Resonant atoms and molecules on the diamond lattice at filling 2

Each site of the infinite diamond lattice holds any number of atoms a and molecules b, with n = n_a + 2n_b. A site has 4 neighbours.
H = −Σ_⟨ij⟩ K_ij + Σ u_i, with K_ij = a_i†a_j + ½b_i†b_j + h.c. and u = 3n(n − 1) + 3n_b − (3/2)(b†a² + h.c.).
Bound e, the lowest energy per site at mean density ⟨n⟩ = 2.

Bounds and percentage ranges are rounded outwards (lower ends down, upper ends up), and the tail's coefficients down. Gaps and other percentages come from the printed numbers.

Anderson's bound writes H as a sum of overlapping cluster Hamiltonians h, each at least its lowest level. A chemical potential handles the density: replacing u by v = u − 4n shifts e by −8. Each h conserves N = Σ n, so small N can be diagonalized (levels at or near the minimum are rounded down, to certified floors). For the tail of large N, h is bounded by a sum of one-site floors, since ±K_ij ≤ n_i + n_j, and b†a² + h.c. ≤ 4n_b + ¼n_a(n_a − 1) gives u ≥ −(33/8)n + (21/8)n².
A bond has h = −K₁₂ + ¼(v₁ + v₂). For N = 0…7 the lowest levels are 0, −2, −3.415, −4.16, −4.2342, −3.619, −2.31, −0.299. For whole n the floor is 0.65625n² − 3.03125n ≥ 2n − 9.625 on each end, so h ≥ 2N − 19.25, which is at least −3.25 from N = 8 on. So e ≥ 8 + 2 × (−4.2342) ≥ −0.469.

For the star of bonds around a site, let h be 0.57u − 3.13n at the centre, plus the mean of 0.43u − 1.8n − 2K over its 4 neighbours. For N = 0…13 the lowest levels are 0, −3.462, −5.101, −6.293, −7.256, −8.04, −8.659, −9.119, −9.423, −9.574, −9.5755, −9.427, −9.129, −8.682, and none is below −8.087 from there to N = 22. For whole n the floor is 1.49625n² − 7.48125n ≥ n − 11.9775 on the centre and 0.28218n² − 1.3935n ≥ n − 5.05912 on each of 4 tips, so h ≥ N − 32.214, which is at least −9.214 from N = 23 on. The stars add up to H with u replaced by u − 4.93n, so e ≥ 9.86 − 9.5755 ≥ 0.284.

Trial states bound e from above. The best Gutzwiller product of one-site states that was found has probabilities P(0), P(1), … ≈ 0.024, 0.251, 0.466, 0.220, 0.036, 0.003, <0.001, … with |⟨a⟩| = 1.28 and |⟨b⟩| = 0.15. From its unrounded amplitudes, on-site energy 7.322 and hopping −6.606 give e ≤ 0.716. Products of clusters of 2 sites, holding 1/4 of the bonds, give 0.687. Those of 3 sites, holding 1/3 of the bonds, give 0.676.

In the table, a cluster's bonds first have equal weights within a class, each with its share of its ends. Then each u, n and bond gets its own weight. The chemical potential is optimized for every entry. Sectors up to the listed N are certified one by one, on symmetric states, which hold the lowest level by Perron–Frobenius. Gaps from the reweighted bounds to 0.676 are relative to T = 6.62, the size of the hopping energy in the cluster product.
clusters | sites | N ≤ | states in the largest sector | e ≥ (equal) | e ≥ (reweighted) | gap | seconds
bonds | 2 | 18 | 195 | −0.469 | −0.469 | 17% | 0.1
pairs of adjacent bonds | 3 | 13 | 844 | −0.053 | −0.037 | 11% | 0.3
stars | 5 | 25 | 164655 | 0.274 | 0.284 | 5.9% | 74

Once averaged over the lattice's symmetries, a state has the same ⟨n⟩, ⟨u⟩ and ⟨K⟩ throughout each class, and reweighting exploits that. The optimum of the equally weighted stars has these uncertified averages:
part | averages | its best share of the class's u or K
α: 1 site of degree 4 | ⟨n⟩ = 2.00, ⟨u⟩ = 7.24 | 0.57
β: 4 sites of degree 1 | ⟨n⟩ = 2.00, ⟨u⟩ = 6.96 | 0.43
4 bonds α–β | ⟨K⟩ = 3.41 | 1.00
After reweighting, ⟨u⟩ = 7.11 on sites and ⟨K⟩ = 3.41 on bonds. Leaving the weights of n or of u unoptimized gives 0.279 or 0.274. With all weights free, also making equivalent sites agree on every P(n) up to n = 5 gives 0.288. At the reweighted optimum (0.284) the 5-site cluster has N = 10, and P(n) ≈ 0.021, 0.240, 0.489, 0.220, 0.029, 0.001, <0.001, … on a site of degree 4, against 0.024, 0.250, 0.469, 0.220, 0.035, 0.002, <0.001, … in the cluster product. Thus 0.288 ≤ e ≤ 0.676, and the Gutzwiller bound is too high by 0.60% to 6.5% of T.

With the hopping scaled by s, using reweighted pairs of adjacent bonds:
s | e ≥ | Gutzwiller e ≤
1/4 | 4.458 | 4.804
1/2 | 3.225 | 3.749
3/4 | 1.663 | 2.314
5/4 | −1.813 | −0.975
3/2 | −3.637 | −2.728
2 | −7.376 | −6.352
As e is concave in s, the true hopping energy at s = 1 is at least (−7.376 − 0.676)/1 = −8.052 and at most (0.676 − 3.225)/0.5 = −5.098.